Two strictly correlated electrons in a power-law dot with a power-law core

In the continuous plane, two electrons have a density ρ that is the sum of a part ∝ (1 + r²/4)⁻⁵, holding 1.2, and a part ∝ (1 + r²/16)⁻⁴, holding 0.8. Pairs at distance d repel with w = exp(−d/5)/d. V is the least mean repulsion of any plan, a joint distribution of the two positions with density ρ.

Bounds on the repulsion are rounded outwards (lower ones down, upper ones up). Gaps come from the printed numbers.

The distance is at most r₁ + r₂, with equality on opposite sides of the centre. Its mean is therefore at most ∫rρ ≈ 1.2·0.9817 + 0.8·2.356 ≈ 3.063, and as w is falling and convex, V ≥ w(∫rρ) ≥ 0.176. Convexity also makes it best to match small radii with large ones, since swapping partners brings two distances closer together whenever one pair has both larger radii. With N(r) the mean number within r, the optimal plan has N(r₁) = t and N(r₂) = 2 − t, for t uniform in (0, 1). The two radii meet at r = 1.16.

To bound its energy, cut t into K equal slices. Since w is convex, a pair's mean repulsion in a slice is at least w at its mean distance (Jensen), and at most the chord of w there, drawn across all distances that the positions' ranges allow (w at the least, if they are unbounded). For K = 5, with the chords from unrounded radii:
t | inner radius | outer radius | mean distance | repulsion ≥ | ≤
0 to 0.2 | 0 to 0.402 | 3.13 to ∞ | 0.263 + 4.48 | 0.081 | 0.172
0.2 to 0.4 | 0.402 to 0.599 | 2.24 to 3.13 | 0.504 + 2.63 | 0.170 | 0.180
0.4 to 0.6 | 0.599 to 0.777 | 1.74 to 2.24 | 0.6880 + 1.971 | 0.220 | 0.227
0.6 to 0.8 | 0.777 to 0.960 | 1.41 to 1.74 | 0.867 + 1.57 | 0.252 | 0.257
0.8 to 1 | 0.960 to 1.16 | 1.16 to 1.41 | 1.06 + 1.28 | 0.267 | 0.272

Averaging over the slices, with the last upper bound standing for V in gap/V:
K | V ≥ | V ≤ | gap/V | time
1 | 0.176 | 0.681 | 251% | <0.01 s
2 | 0.191 | 0.313 | 61% | <0.01 s
5 | 0.1980 | 0.2216 | 12% | 0.01 s
20 | 0.20074 | 0.20298 | 1.1% | 0.03 s
100 | 0.201055 | 0.201237 | 0.091% | 0.2 s
500 | 0.2010863 | 0.2011020 | 0.0078% | 0.8 s

The dual certificate is the Kantorovich potential u, with u′(r) = w′(r + f), where f is the partner's radius, and u(∞) = 0. Then u(r₁) + u(r₂) − w(d) is greatest on the plan, where it equals 0.499, so V = ∫ρu − 0.499. Uncertified values:
r | N(r) | f | w(r + f) | u(r) | u(f)
0.086 | 0.010 | 7.29 | 0.031 | 0.499 | 0.031
0.19 | 0.048 | 5.01 | 0.068 | 0.497 | 0.070
0.34 | 0.146 | 3.53 | 0.119 | 0.491 | 0.128
0.51 | 0.305 | 2.58 | 0.174 | 0.479 | 0.195
0.64 | 0.446 | 2.10 | 0.211 | 0.465 | 0.245
0.78 | 0.604 | 1.74 | 0.240 | 0.446 | 0.293
0.91 | 0.747 | 1.49 | 0.258 | 0.427 | 0.330
1.1 | 0.940 | 1.23 | 0.269 | 0.395 | 0.373
1.2 | 1.031 | 1.13 | 0.269 | 0.378 | 0.390
1.6 | 1.322 | 0.8471 | 0.250 | 0.313 | 0.436
2.2 | 1.588 | 0.610 | 0.203 | 0.234 | 0.468
3.5 | 1.850 | 0.344 | 0.121 | 0.129 | 0.491